Ground state of 17 particles with the Yukawa repulsion exp(−r)/r on a sphere under gravity

17 identical classical particles lie on the sphere ρ² + z² = 1, each with the energy U = 5(1 + z) (ρ is the distance from the z axis). Each of the 136 pairs adds v = exp(−r)/r, with r the straight-line distance. Enclose the lowest energy E₀ over all configurations.

Bounds are rounded outwards (lower ones down, upper ones up). Gaps come from the printed bounds.

The tangent in r² at r = 1.46 gives v ≥ 0.35471 − 0.091787r² (rounded outwards). All points lie in a ball of squared radius 1, so Σ_pairs r² ≤ 289, while U ≥ 0, and E₀ ≥ 21.7.

The best of 600 numerical descents (point group Cs), with its particles grouped by place on the meridian, and with distances and energies from the unrounded positions:
particles | ρ | z | azimuths φ (°) | nearest r | ΣU | Σv within
7 | 0.98 to 0.99 | −0.19 to −0.16 | 0 58 105 156 208 255 313 | 0.65 to 0.68 | 28.9776 | 5.0476
7 | 0.69 to 0.8 | −0.72 to −0.6 | 28 81 130 182 232 284 336 | 0.57 to 0.62 | 11.4713 | 8.7243
3 | 0.29 to 0.34 | −0.96 to −0.94 | 31 156 282 | 0.559 | 0.8138 | 3.0668
Pairs between rows add 16.3117 (1 with 2), 4.8187 (1 with 3), 12.8889 (2 with 3). The total, verified and rounded up, gives E₀ ≤ 92.121.

Let K(x, x′) = Σ_m K_m(s, s′) cos m(φ − φ′), s being the place on the meridian. If each K_m is a positive semidefinite form in a few functions of s, then Σ_ij K, with i = j included, is a sum of squares. Subtracting it and sharing the one-body terms among the pairs gives E₀ ≥ 136 min [v − 2K(x, x′) + W(x) + W(x′)] with W = [U − K(x, x)]/16. With functions adapted to the trial configuration above, a semidefinite program picks K at sampled positions, and the minimum is then bounded rigorously on small cells that cover all positions. Its dual, the relaxed optimum, is a pair distribution that no configuration need have. The table gives its (uncertified) particle count and mean z in zones cut midway between the rows above. Gaps are relative to 17a|v′(a)| = 25.9, with a = 0.580 the median nearest distance.
functions for m = 0, 1, … | relaxed optimum | lower bound | gap | seconds
4 2 1 | 3.81 at −0.25, 9.3 at −0.57, 3.89 at −0.97 | 80.7 | 44% | 8.3
6 3 2 1 1 | 3.29 at −0.04, 10.01 at −0.59, 3.7 at −0.95 | 86.85 | 20% | 8.7
8 6 4 3 2 1 1 | 5.71 at −0.16, 6.84 at −0.59, 4.45 at −0.9 | 91.00 | 4.3% | 7.4
10 8 7 6 5 4 3 2 1 | 7.5 at −0.2, 6.62 at −0.69, 2.88 at −0.95 | 91.976 | 0.56% | 12
13 12 11 9 8 7 6 5 4 3 2 1 1 | 7.27 at −0.19, 6.71 at −0.68, 3.02 at −0.94 | 92.027 | 0.36% | 24

A harmonic costs nothing on a thin ring where its own sum vanishes. On the trial's first row of 7, the unrounded angles give Σ_ij cos m(φ − φ′) = 0.02, 3×10⁻⁵, 0.35, 0.47, 0.02, 0.43, 44.12, 1.23, 0.12, 4.36, 2.2, 0.4 for m = 1 to 12. Of the best kernel's gap of 0.094 (with shares from unrounded values), 21% is the trial's Σ_ij K, led by m = 3 (7%), m = 4 (6%) and m = 1 (4%). Passing from sampled positions to whole cells loses 54%, and the rest is pairs above the minimum.

The number n of particles with z > cos(5π/8) ≈ −0.383 is 7 in the trial and 7.23 in the best kernel's relaxed optimum. Adding up the table's zones by their means would give 7.27, but the cut runs through a zone. Once n is fixed, pairs with two, one or no particles there can have separate minima. For n = 7 a new kernel gives 21 × 0.676933 + 70 × 0.676788 + 45 × 0.676767 ≥ 92.045. One more kernel is made for n = 0 to 6 together and one for n = 8 to 17 together (80 s in all), and each n takes the best bound from any kernel, the earlier ones included:
n | E, at least
0 | 92.128
1 | 92.114
2 | 92.101
3 | 92.088
4 | 92.075
5 | 92.063
6 | 92.051
7 | 92.045
8 | 92.055
9 | 92.084
10 | 92.110
11 to 17 | 92.135
Bounds above 92.121 rule out all but n = 1 to 10 for a ground state. In all, 92.045 ≤ E₀ ≤ 92.121, a gap of 0.29% against the tangent's 272%.